Eleven strictly correlated electrons in a dome-shaped dot with a Gaussian core

In the continuous plane, eleven electrons have a density ρ that is the sum of a part ∝ exp(−r²), holding 4, and a part ∝ (1 − r²/36)^(3/2) for r < 6, holding 7. Pairs at distance d repel with w = 1/d. V is the least mean repulsion of any plan, a joint distribution of the 11 positions with density ρ.

Bounds on V and on integrals are rounded outwards (lower ones down, upper ones up), and percentages come from the printed numbers unless stated otherwise. The tangent's constant term is rounded down.

For a closed-form bound, project each position stereographically to a unit vector X in three dimensions, with r = 1.4 on the equator. Then 1/d = cc′/|X − X′| for c² = 2.8/(1.96 + r²). By its tangent in |X − X′|² near 1.5², 1/|X − X′| is at least 0.7037 + 0.2963 X·X′. The pair sums are squares of Σc and ΣcX less self-terms, and a mean square is at least the squared mean. With ∫ρc ≥ 8.008, ∫ρc² ≤ 6.705 and |∫ρcX| ≥ 0.63, this gives V ≥ ½[0.7037(8.008² − 6.705) + 0.2963(0.63² − 6.705)] ≥ 19.2.

Upper bounds. The mean number N(r) within r is 1, 2, … at r = 0.498, 0.752, 0.999, 1.28, 1.66, 2.15, 2.69, 3.22, 3.77, 4.41. Cut ρ into 2200 thin annuli of equal weight, deal them into 200 equally likely configurations, optimize each one's angles and rotate it at random. Placing electrons at N(r) = t, 1 + t, 2 + t, … for 0 < t < 1 gives V ≤ 21.0731, the zigzag t, 2 − t, 2 + t, 4 − t, 4 + t, … gives 20.9801, and annealing the deal gives 20.9562 (8 s).

Lower bounds. Suppose w ≥ g = u(r) + u(r′) + Σ_{l≤L} K_l(r, r′) cos lθ at all radii and mutual angles θ, where each kernel K_l is positive semidefinite. Summed over all pairs and self-pairs, its term is a sum of squared multipole moments, which average at least those of ρ (zero for l > 0). So V ≥ 10∫ρu + ½∬ρρK₀ − ½Σ∫ρK_l(r, r). A semidefinite program finds g in 20 radial splines, and interval arithmetic checks it everywhere, lowering it slightly where needed. Gaps to the best plan are relative to its repulsion:
L | unknowns | V ≥ | gap | time | g at r = r′ = 1.9
0 | 210 | 16.2825 | 22% | 5 s | 0.263
1 | 420 | 19.8199 | 5.4% | 6 s | 0.367 + 0.135 cos θ
2 | 630 | 20.7053 | 1.2% | 7 s | 0.421 + 0.209 cos θ + 0.051 cos 2θ
3 | 840 | 20.9097 | 0.22% | 8 s | 0.451 + 0.255 cos θ + 0.083 cos 2θ + 0.019 cos 3θ
4 | 1050 | 20.9352 | 0.10% | 9 s | 0.460 + 0.268 cos θ + 0.093 cos 2θ + 0.026 cos 3θ + 0.004 cos 4θ
6 | 1470 | 20.9360 | 0.096% | 13 s | 0.460 + 0.267 cos θ + 0.093 cos 2θ + 0.026 cos 3θ + 0.004 cos 4θ
Terms of g under 0.0005 in size are left out.

So 20.9360 ≤ V ≤ 20.9562. What follows is uncertified. In the best plan, multipole fluctuations account for 7% of the unrounded gap (l = 0), 13% (l = 1), 8% (l = 2) and 5% (l = 3). The rest is any other l, w − g on the plan's pairs, and discretization.

The bound's derivative approximates the Kantorovich potential v = δV/δρ; a trap −v would balance the repulsion. The last three columns are averages over the best plan, for an electron at r and for the count within r:
r | N(r) | ρ | v − v(5.2) | r² × outward force | distance to nearest neighbour | count's variance
0.21 | 0.19 | 1.4 | 5.00 | 0.04 | 0.99 | 0.16
0.38 | 0.61 | 1.3 | 4.80 | 0.21 | 0.96 | 0.24
0.68 | 1.70 | 0.95 | 4.29 | 0.91 | 0.96 | 0.45
0.94 | 2.77 | 0.68 | 3.79 | 1.73 | 1.0 | 0.25
1.2 | 3.73 | 0.45 | 3.30 | 2.58 | 1.1 | 0.32
1.6 | 4.87 | 0.24 | 2.65 | 3.77 | 1.4 | 0.44
2.2 | 6.09 | 0.13 | 1.88 | 5.26 | 1.7 | 0.15
2.8 | 7.21 | 0.11 | 1.31 | 6.54 | 2.2 | 0.46
3.3 | 8.16 | 0.090 | 0.929 | 7.35 | 2.6 | 0.33
4 | 9.39 | 0.064 | 0.511 | 8.30 | 3.0 | 0.31
4.7 | 10.35 | 0.037 | 0.188 | 8.98 | 3.4 | 0.23
5.2 | 10.78 | 0.019 | 0 | 9.31 | 3.7 | 0.17

How closely the rounded series for g follow w at r = r′ = 1.9 (rounded and not yet lowered, they can slightly exceed it):
θ | w | L = 1 | L = 2 | L = 4 | L = 6
15° | 2.016 | 0.497 | 0.667 | 0.820 | 0.819
30° | 1.017 | 0.484 | 0.627 | 0.737 | 0.736
45° | 0.688 | 0.462 | 0.569 | 0.627 | 0.626
60° | 0.526 | 0.435 | 0.500 | 0.520 | 0.519
75° | 0.432 | 0.402 | 0.431 | 0.432 | 0.432
90° | 0.372 | 0.367 | 0.370 | 0.371 | 0.371
105° | 0.332 | 0.332 | 0.323 | 0.330 | 0.331
120° | 0.304 | 0.300 | 0.291 | 0.304 | 0.304
150° | 0.272 | 0.250 | 0.266 | 0.272 | 0.273
180° | 0.263 | 0.232 | 0.263 | 0.263 | 0.264

Each program's dual is a relaxed pair distribution. In any plan 11 + 2⟨Σ_{i<j} cos lθ⟩ is a mean square, but these distributions need to keep it nonnegative only for l ≤ L:
l | L = 1 | L = 2 | L = 4 | L = 6 | plan
1 | 0.1 | 0.3 | 0.3 | 0.4 | 0.5
2 | −90 | 0.3 | 1.0 | 1.0 | 0.5
3 | 38 | −70 | 0.8 | 1.0 | 0.9
4 | 96 | 51 | 10 | 9 | 9
5 | −28 | 6 | 6 | 8 | 4
6 | −49 | 55 | 39 | 42 | 39

Some of the plan's configurations, as radii and angles from the outermost, with their repulsion before rounding:
4.1 at 0°, 4.0 at 82°, 3.5 at 286°, 3.3 at 153°, 3.0 at 219°, 1.4 at 40°, 1.3 at 331°, 1.2 at 108°, 0.93 at 260°, 0.88 at 182°, 0.15 at 30°: repulsion 21.1
4.7 at 0°, 3.9 at 86°, 3.8 at 277°, 2.8 at 150°, 2.7 at 213°, 1.6 at 35°, 1.6 at 327°, 1.0 at 101°, 0.96 at 261°, 0.70 at 180°, 0.26 at 4°: repulsion 21.1
5.1 at 0°, 3.9 at 89°, 3.8 at 273°, 2.6 at 151°, 2.5 at 213°, 1.8 at 35°, 1.7 at 327°, 0.99 at 99°, 0.94 at 264°, 0.61 at 180°, 0.34 at 4°: repulsion 21.0
5.3 at 0°, 4.0 at 100°, 3.6 at 279°, 2.6 at 161°, 2.3 at 221°, 2.0 at 43°, 1.7 at 335°, 1.1 at 105°, 0.84 at 273°, 0.55 at 183°, 0.41 at 19°: repulsion 20.9
4.8 at 0°, 4.6 at 113°, 3.2 at 289°, 3.1 at 180°, 2.2 at 56°, 1.9 at 235°, 1.5 at 349°, 1.4 at 122°, 0.63 at 288°, 0.58 at 185°, 0.47 at 53°: repulsion 20.9